Two-electron density-matrix bounds for silanol (H₃SiOH), (12e, 11o)

The model geometry is Cs, with these bond lengths in Å: Si–O 1.66; O–H1 0.96; Si–H2, Si–H3 1.49; Si–H4 1.48. Angles: H4–Si–O 106°, H2–Si–O 112°, H1–O–Si 120°. Dihedrals: H2–Si–O–H1 61°, H4–Si–O–H1 180°. H is the Coulomb Hamiltonian of 12 electrons in the 11 natural orbitals of a ¹A′ CASSCF/cc-pVDZ solution, with 7 inner orbitals (6 a′, 1 a″) kept full. This finite model is defined by its integrals in double precision, and its lower bounds say nothing about the continuum.

Orbitals (Cs labels; main atomic weights; outer means beyond the valence shells):
1 (a′): σ(Si–H2, Si–H3); H2/H3 1s 46%, Si 3s 39%
2 (a″): σ(Si–H2, Si–H3); H2/H3 1s 58%, Si 3p 39%
3 (a′): σ(Si–H4); H4 1s 43%, Si 3p 29%
4 (a″): O 2p
5 (a′): σ(Si–O); O 2p 69%, Si 3p 19%
6 (a′): σ(O–H1); O 2p 60%, H1 1s 27%
7 (a′): σ*(Si–O, Si–H); Si 3s 28%, Si 3p 12%, H2/H3 1s 11%, non-valence 24%
8 (a′): σ*(O–H1); H1 1s 43%, O 2p 23%
9 (a″): outer O p
10 (a′): σ*(Si–H4); Si 3p 40%, H4 1s 32%, non-valence 12%
11 (a′): σ*(Si–H2, Si–H3); Si 3p 41%, H2/H3 1s 32%, non-valence 18%

The determinant Φ with occupations |22222200000⟩ lies at −366.1509 hartree. E is H's lowest singlet eigenvalue, in millihartree (mEh) from there, and −E will be called the correlation energy. How closely does each positivity condition bound E, and what does it forbid?

Energy bounds are rounded outwards (lower ones down, upper ones up). The gaps and percentages that follow come from the printed numbers, and are rounded down where marked ≥.

⟨H⟩ is linear in the one- and two-electron density matrices (the moments), so its minimum under conditions that every state obeys is a lower bound, here certified in interval arithmetic. The minimizing moments are called the optimum. With annihilators a, occupations n = a†a and their total N, ⟨B†B⟩ ≥ 0 for any linear combination B of monomials aa (D), a†a† (Q) or a†a (G). For aaa (T1) or a†aa (T2), the three-electron terms cancel in ⟨B†B + BB†⟩ ≥ 0. The moments are spin-invariant, and obey the sum rules ⟨X(N − 12)⟩ = ⟨XS_z⟩ = 0 for X = 1 or a†a. So the 12 electrons form 21 singlet and 45 triplet pairs, and the 10 holes 15 and 30. The 2,041 distinct moments fill blocks of these sizes.
operators | A′ | A″
D, Q, spin 0 | 42 | 24
D, Q, spin 1 | 31 | 24
G, spin 0 | 73 | 48
G, spin 1 | 73 | 48
T1, spin 1/2 | 240 | 200
T1, spin 3/2 | 80 | 85
T2, spin 1/2 | 728 | 603
T2, spin 3/2 | 320 | 285

H couples Φ by V = 192 mEh to a function with occupations |22211210100⟩ that lies Δ = 2199 above it, so those two alone reach about Δ/2 − √(V² + Δ²/4) = −17. Full CI (30,744 ¹A′ functions) gives a state Ψ with the leading weights |22222200000⟩ 0.952, |22211210100⟩ 0.0042, |22202200200⟩ 0.0036, |22212101100⟩ 0.0035, |22222002000⟩ 0.0033, |22022200020⟩ 0.0029 and occupations 1.994, 1.993, 1.982, 1.979, 1.978, 1.977, 0.025, 0.023, 0.020, 0.018, 0.012. Ψ proves E ≤ −114.436 and is numerically exact, so a lower bound's gap to that is its own slack. Among cheaper upper bounds, CISD (268 functions) gives −109.1, CISDT (1,780 functions) gives −109.3 and CISDTQ (6,862 functions) gives −114.331.

In the ladder, Pauli caps each spin orbital at one electron. An eigenvalue is the least value of a condition's mean square over B with coefficients of norm 1, and the last column has those below −10⁻⁵ of the next two conditions, at each optimum.
conditions | E ≥ | gap | gap over −E | seconds | eigenvalues
D | −12135 | 12020.564 | 10504% | 2.3 | Q −5.0, G −30
D+Pauli | −10403 | 10288.564 | 8991% | 2.3 | Q −1.0, G −10
DQ | −1378 | 1263.564 | 1104% | 2.2 | G −3.8, T1 −0.50
DG | −132.70 | 18.264 | 16% | 3.0 | Q −0.023, T1 −0.021
DQG | −123.14 | 8.704 | 7.6% | 3.2 | T1 −0.0044, T2 −0.0097
DQG+T1 | −118.04 | 3.604 | 3.1% | 8.6 | T2 −0.0026
DQG+T2 | −114.722 | 0.286 | 0.25% | 103 | –
DQG+T1+T2 | −114.722 | 0.286 | 0.25% | 106 | –

D alone lets orbital 1 [σ(Si–H2, Si–H3)] hold 4.56 electrons, and Pauli closes 14% of the D gap.

The D+Pauli optimum violates Q, for example on orbital 1 [σ(Si–H2, Si–H3)]. For B = a†₁↑a†₁↓, B†B = (1−n₁↑)(1−n₁↓) = 1 − n₁↑ − n₁↓ + n₁↑n₁↓ has the mean 0.002 in Ψ, but −0.948 in that optimum. In all, Q closes 88% of the D+Pauli gap. Imposing this inequality alone gives E ≥ −10032, or 4.1% of the gain from Q.

The DQ optimum violates G, for example on orbitals 3 [σ(Si–H4)], 6 [σ(O–H1)], 8 [σ*(O–H1)] and 10 [σ*(Si–H4)]. Take B₁ = a†₃↑a₁₀↑ and B₂ = a†₆↓a₈↓.
rounded mean of | Ψ | DQ
B₁†B₁ = (1−n₃↑)n₁₀↑ = n₁₀↑ − n₃↑n₁₀↑ | 0.005 | 0.310
B₂†B₂ = (1−n₆↓)n₈↓ = n₈↓ − n₆↓n₈↓ | 0.008 | 0.045
B₁†B₂ = a†₁₀↑a₃↑a†₆↓a₈↓ = −a†₆↓a†₁₀↑a₈↓a₃↑ | −0.001 | 0.912
In the last column the cross term's size exceeds the Cauchy–Schwarz limit √(0.310×0.045) = 0.118. For B = B₁ − B₂, ⟨B†B⟩ = 0.310 + 0.045 − 2×0.912 = −1.469, against 0.015 in Ψ. In all, G closes 99.3% of the DQ gap. Imposing this 2×2 block alone gains next to nothing. All of G on these 4 orbitals gives E ≥ −1239, or 11% of the gain from G.

The DG optimum violates Q, for example on orbitals 4 [O 2p] and 9 [outer O p]. Take B₁ = a†₉↑a†₉↓ and B₂ = a†₄↑a†₄↓.
rounded mean of | Ψ | DG
B₁†B₁ = (1−n₉↑)(1−n₉↓) = 1 − n₉↑ − n₉↓ + n₉↑n₉↓ | 0.9839 | 0.9840
B₂†B₂ = (1−n₄↑)(1−n₄↓) = 1 − n₄↑ − n₄↓ + n₄↑n₄↓ | 0.0043 | 0.0028
B₁†B₂ = a₉↓a₉↑a†₄↑a†₄↓ = a†₄↑a†₄↓a₉↓a₉↑ | −0.0617 | −0.0748
In the last column the cross term's size exceeds the Cauchy–Schwarz limit √(0.9840×0.0028) = 0.0525. For B = B₁ + 10B₂, ⟨B†B⟩ = 0.9840 + 100×0.0028 − 20×0.0748 = −0.2320, against 0.1799 in Ψ. In all, Q closes 52% of the DG gap. Imposing this 2×2 block alone gives E ≥ −132.51, or 2.0% of the gain from Q. All of Q on these 2 orbitals gives E ≥ −132.51, or 2.0% of that gain.

The DQG optimum violates T1, for example on orbitals 1 [σ(Si–H2, Si–H3)], 7 [σ*(Si–O, Si–H)], 10 [σ*(Si–H4)] and 11 [σ*(Si–H2, Si–H3)]. Take B₁ = a₁₀↑a₇↑a₁↑ and B₂ = a₁₁↑a₇↑a₁↑ (braces are anticommutators).
rounded mean of | Ψ | DQG
{B₁†, B₁} = n₁↑n₇↑n₁₀↑ + (1−n₁↑)(1−n₇↑)(1−n₁₀↑) = 1 − n₁↑ − n₇↑ − n₁₀↑ + n₁↑n₇↑ + n₁↑n₁₀↑ + n₇↑n₁₀↑ | 0.0023 | 0.0012
{B₂†, B₂} = n₁↑n₇↑n₁₁↑ + (1−n₁↑)(1−n₇↑)(1−n₁₁↑) | 0.0003 | −0.0001
{B₁†, B₂} = [n₁↑n₇↑ − (1−n₁↑)(1−n₇↑)]a†₁₀↑a₁₁↑ = −(1 − n₁↑ − n₇↑)a†₁₀↑a₁₁↑ | 0.0000 | 0.0011
The last column's −0.0001 for B₂ is already impossible, and the cross term makes it worse. For B = B₁ − B₂, ⟨B†B + BB†⟩ = 0.0012 − 0.0001 − 2×0.0011 = −0.0011, against 0.0026 in Ψ. In all, T1 closes 59% of the DQG gap. Imposing this 2×2 block alone gains next to nothing. All of T1 on these 4 orbitals gives E ≥ −123.11, or 0.6% of the gain from T1.

The DQG optimum violates T2, for example on orbitals 4 [O 2p], 7 [σ*(Si–O, Si–H)] and 9 [outer O p]. For B = a†₇↓a₉↑a₄↑, {B†, B} = n₄↑(1−n₇↓)n₉↑ + (1−n₄↑)n₇↓(1−n₉↑) = n₇↓ − n₄↑n₇↓ + n₄↑n₉↑ − n₇↓n₉↑ has the mean 0.0007 in Ψ, but −0.0005 in that optimum. In all, T2 closes 97% of the DQG gap. Imposing this inequality alone gains next to nothing. All of T2 on these 3 orbitals gives E ≥ −123.11, or 0.4% of the gain from T2.

T2 closes 92% of the DQG+T1 gap. Its eigenvalue −0.0026 at that optimum belongs to B = 0.26 n₈↑a₆↑ − 0.23 n₃↓a₃↑ + 0.22 n₁₀↑a₃↑ + 0.21 a†₉↑a₈↑a₄↑ + 0.21 n₁₀↓a₃↑ + …

The optima's moments, here and above, are uncertified. In this selection, n with no arrow counts both spins, and S is an orbital's spin.
rounded mean of | Ψ | DQG+T1+T2 | DQG+T1 | DQG | DQ
n₁ | 1.994 | 1.994 | 1.994 | 1.991 | 1.425
n₂ | 1.993 | 1.993 | 1.992 | 1.990 | 1.187
n₃ | 1.982 | 1.982 | 1.981 | 1.980 | 1.024
n₄ | 1.979 | 1.979 | 1.978 | 1.978 | 1.042
n₅ | 1.978 | 1.977 | 1.976 | 1.976 | 1.236
n₆ | 1.977 | 1.976 | 1.975 | 1.975 | 1.014
n₇ | 0.025 | 0.025 | 0.027 | 0.029 | 1.053
n₈ | 0.023 | 0.023 | 0.024 | 0.025 | 0.999
n₉ | 0.020 | 0.021 | 0.021 | 0.022 | 1.016
n₁₀ | 0.018 | 0.018 | 0.019 | 0.020 | 1.018
n₁₁ | 0.012 | 0.012 | 0.013 | 0.014 | 0.989
a†₉↑a†₉↓a₄↓a₄↑ | −0.062 | −0.062 | −0.065 | −0.066 | −0.005
a†₈↑a†₈↓a₆↓a₆↑ | −0.058 | −0.058 | −0.059 | −0.062 | −0.032
a†₁₀↑a†₁₀↓a₃↓a₃↑ | −0.055 | −0.055 | −0.052 | −0.051 | −0.047
S₄·S₉ | −0.008 | −0.008 | −0.008 | −0.008 | −0.062
S₅·S₇ | −0.005 | −0.005 | −0.004 | −0.005 | 0.142

So −114.722 ≤ E ≤ −114.436. CISD provably holds at least 109.1/123.14 ≥ 88.5% of the correlation energy by DQG, and 109.1/114.722 ≥ 95.0% by DQG+T1+T2.